Exactly solvable pieces for the SU(3) Heisenberg model on the martini lattice with the short diagonals of its nonagons, J = (1, 1, 1, 1)

SU(3) spins, each with three colours, sit on the infinite martini lattice with the short diagonals of its nonagons. Its 2D cell has four sites (A, B1 to B3), and B1(0,1) is B1 shifted by (0,1) cells. Each cell's 15 bonds form four symmetry classes:
class 1, J₁ = 1: B1–B2, B1–B3, B2–B3 (making triangles)
class 2, J₂ = 1: A–B1(0,1), A–B2(1,0), A–B3 (making three-arm stars)
class 3, J₃ = 1: B1–B2(1,−1), B1–B3(0,−1), B2–B3(−1,0) (short diagonals, making triangles)
class 4, J₄ = 1: A–B1, A–B1(1,0), A–B2, A–B2(0,1), A–B3(1,0), A–B3(0,1) (short diagonals, making a connected net)
H = Σ J Pᵢⱼ counts each bond once, and Pᵢⱼ swaps two sites' colours. Bound the ground-state energy per site, e.

Decimal bounds are rounded outwards (lower ones down, upper ones up). Gaps and percentages come from the printed numbers.

Let pₖ be the mean of ⟨P⟩ over class k. The classes have 3/4, 3/4, 3/4 and 3/2 bonds per site, so e = (3/4)p₁ + (3/4)p₂ + (3/4)p₃ + (3/2)p₄. An operator inequality on a small piece, averaged over its symmetry copies, constrains p₁, p₂, p₃ and p₄ in any state. Minimizing e under such constraints gives a lower bound. A piece's sites are numbered as listed. The sum C of all swaps within a set equals Σ (column − row) over the boxes of its Young diagram, which has at most three rows, and subsets' diagrams combine by the Littlewood–Richardson rule. Diagrams are given by row lengths, in the order of the C terms.

Single bonds allow −1 ≤ p₁, p₂, p₃, p₄ ≤ 1, so e ≥ −15/4, with the optimum p = (−1, −1, −1, −1).

Stars.
(a) On the seven-arm star {B1, A, B2, B3, A(−1,0), A(0,−1), B3(0,−1), B2(1,−1)}, P₁₂+P₁₃+P₁₄+P₁₅+P₁₆+P₁₇+P₁₈ = C(1…8) − C(2…8) has minimum −2, at [4,3,1] [4,3] (C = 4, 6), [5,2,1] [5,2] (C = 7, 9) and [6,1,1] [6,1] (C = 12, 14), and next −1. Its bonds 1–3, 1–4 (class 1), 1–6 (class 2), 1–7, 1–8 (class 3) and 1–2, 1–5 (class 4) give 2p₁ + p₂ + 2p₃ + 2p₄ ≥ −2, which the last optimum's −7 violates.
(b) On the nine-arm star {A, B1, B2, B3, B1(1,0), B1(0,1), B2(1,0), B2(0,1), B3(1,0), B3(0,1)}, P₁₂+P₁₃+P₁₄+P₁₅+P₁₆+P₁₇+P₁₈+P₁₉+P₁,₁₀ = C(1…10) − C(2…10) has minimum −2, at [5,4,1] [5,4] (C = 10, 12), [6,3,1] [6,3] (C = 13, 15), [7,2,1] [7,2] (C = 18, 20) and others, and next −1. Its bonds 1–4, 1–6, 1–7 (class 2) and 1–2, 1–3, 1–5, 1–8, 1–9, 1–10 (class 4) give 3p₂ + 6p₄ ≥ −2, which the last optimum's −9 violates.
By (a) and (b), e = (3/8)(2p₁ + p₂ + 2p₃ + 2p₄) + (1/8)(3p₂ + 6p₄) ≥ −3/4 − 1/4 = −1, now at p = (0, 0, −2/3, −1/3).

Simplices.
(c) On the tetrahedron {A, B3, B1(0,1), B2(1,0)}, P₁₂+P₁₃+P₁₄+P₂₃+P₂₄+P₃₄ = C(1…4) has minimum −2, at [2,1,1], and next 0, at [2,2]. Its bonds 1–2, 1–3, 1–4 (class 2) and 2–3, 2–4, 3–4 (class 3) give 3p₂ + 3p₃ ≥ −2, which the last optimum's −2 just meets.
They gain nothing, as p = (0, 0, −2/3, −1/3) still satisfies all 7 inequalities kept for these pieces. The others aren't listed here.

Complete multipartite pieces.
(d) On the complete multipartite graph of 1 + 1 + 1 + 3 sites {B1, B2, B3, A, A(−1,0), A(0,−1)}, P₁₂+P₁₃+P₁₄+P₁₅+P₁₆+P₂₃+P₂₄+P₂₅+P₂₆+P₃₄+P₃₅+P₃₆ = C(1…6) − C(4…6) has minimum −3, at [2³] [2,1] (C = −3, 0) and [3,2,1] [3] (C = 0, 3), and next 0, for example at [2³] [1³] (C = −3, −3). Its three class-1, three class-2 and six class-4 bonds give 3p₁ + 3p₂ + 6p₄ ≥ −3, which the last optimum's −2 satisfies.
They gain nothing, as p = (0, 0, −2/3, −1/3) still satisfies all 15 inequalities kept for these pieces. The others aren't listed here.

Pieces with weighted inner bonds gain nothing, as p = (−2/15, −2/15, −8/15, −4/15) has the same energy and satisfies the earlier ones and all 265 inequalities kept for these pieces, which aren't listed here.

Trial states give upper bounds.
A group of n sites, antisymmetrized in n colours, has P = −1 inside. Between groups of n and m sites with s colours in common, ⟨P⟩ = s/(nm).
Colour {A, B2(0,1)} with 1,2, {B1, B2} with 1,3, {B3, A(0,−1)} with 2,3 and {B1(0,1), B3(0,1)} with 1,3, and repeat by (1,0) and (1,−2). Then p₁ = (2 × (−1) + 4 × 1/4)/6 = −1/6, p₂ = 1/4, p₃ = (4 × 1/4 + 2 × 1/2)/6 = 1/3 and p₄ = (2 × (−1) + 10 × 1/4)/12 = 1/24, so e ≤ 3/8 = 0.375.
Colour {A, B1, B2} with 1,2,3, {B3, A(0,−1), B1(0,−1)} with 1,2,3, {A(0,1), B2(0,2), B3(0,2)} with 1,2,3 and {B1(0,1), B2(0,1), B3(0,1)} with 1,2,3, and repeat by (1,1) and (1,−2). Then p₁ = (5 × (−1) + 4 × 1/3)/9 = −11/27, p₂ = 1/3, p₃ = 1/3 and p₄ = (6 × (−1) + 12 × 1/3)/18 = −1/9, so e ≤ 1/36 < 0.0278.
Random colours have e = 5/4, and the second state gains 11/9 on that.

Each row keeps the pieces above it, except in the last column. Gaps run from the exact fractions above to the 1/36 of the second state, relative to that gain.
pieces added | inequalities kept for these pieces (the strongest for each left side) | e ≥ | gap | e ≥ from these and single bonds
single bonds | 8 | −3.7500 | 309% | −3.7500
stars | 40 | −1.0000 | 84% | −1.0000
simplices | 7 | −1.0000 | 84% | −2.0834
complete multipartite pieces | 15 | −1.0000 | 84% | −1.5000
pieces with weighted inner bonds | 265 | −1.0000 | 84% | −1.1752
The last column also rests on:
  3p₁ + p₂ + 2p₄ ≥ −2, from equal weights on the tetrahedron {A, B1, B2, B3}
  −p₁ + 4p₄ ≥ −3, from weights 2 (1–2, 1–3) and −1 (2–3) on the triangle {A, B1, B2}
  −9p₂ + 3p₃ ≥ −6, from weights 1 (2–3, 2–4, 3–4) and −3 (1–2, 1–3, 1–4) on the tetrahedron {A, B3, B1(0,1), B2(1,0)}
  6p₁ + 3p₂ + 6p₄ ≥ −3, from weights 2 (4–5, 4–6, 5–6) and 1 (1–4, 1–5, 1–6, 2–4, 2–5, 2–6, 3–4, 3–5, 3–6) on the 6-site piece {A, A(1,0), A(1,−1), B1(1,0), B2(1,0), B3(1,0)}
  5p₂ + 7p₃ + 6p₄ ≥ −6, from weights 3 (1–2, 1–3, 1–4, 1–5, 1–6) and 1 (4–5, 4–6, 5–6) on the 6-site piece {B1, A, A(−1,0), A(0,−1), B3(0,−1), B2(1,−1)}
  for simplices, e = (1/4)p₃ + p₄ + (1/6)(3p₂ + 3p₃) + (1/4)(3p₁ + p₂ + 2p₄) ≥ −1/4 − 1 − 1/3 − 1/2 = −25/12
  for complete multipartite pieces, e = (3/4)p₃ + (1/4)(3p₁ + 3p₂ + 6p₄) ≥ −3/4 − 3/4 = −3/2
  for pieces with weighted inner bonds, e = (15/508)(−p₁ + 4p₄) + (2/127)(−9p₂ + 3p₃) + (33/254)(6p₁ + 3p₂ + 6p₄) + (51/508)(5p₂ + 7p₃ + 6p₄) ≥ −45/508 − 12/127 − 99/254 − 153/254 = −597/508
Of the inequalities kept in all rows together, 318 aren't printed above, as no bound in the table needs them.

So −1.0000 ≤ e ≤ 0.0278. The second state leaves slack 53/27 in (a) and 7/3 in (b). Multiplied by 3/8 and 1/8, that is 72% and 28% of the gap of 37/36. With e ≤ 1/36, single bonds and the lettered inequalities force −0.834 ≤ p₄ ≤ 0.852.

With unweighted pieces alone, the bound depends on the number of colours as follows:
colours | inequalities that decide | e ≥
2 | 6p₄ ≥ −1 (six-arm star); 2p₂ + p₃ ≥ 0 (triangle); 3p₃ ≥ 0 (triangle); 3p₁ + 2p₂ + 4p₄ ≥ 1 (triangular bipyramid) | 1/6
3 | 2p₁ + p₂ + 2p₃ + 2p₄ ≥ −2 (seven-arm star); 3p₂ + 6p₄ ≥ −2 (nine-arm star) | −1
4 | 2p₁ + p₂ + 2p₃ + 2p₄ ≥ −3 (seven-arm star); 3p₂ + 6p₄ ≥ −3 (nine-arm star) | −3/2
5 | 2p₁ + p₂ + 2p₃ + 2p₄ ≥ −4 (seven-arm star); 3p₂ + 6p₄ ≥ −4 (nine-arm star) | −2
6 | 2p₁ + p₂ + 2p₃ + 2p₄ ≥ −5 (seven-arm star); 3p₂ + 6p₄ ≥ −5 (nine-arm star) | −5/2
8 | p₁ ≥ −1 (bond); p₃ ≥ −1 (bond); 3p₂ + 6p₄ ≥ −7 (nine-arm star) | −13/4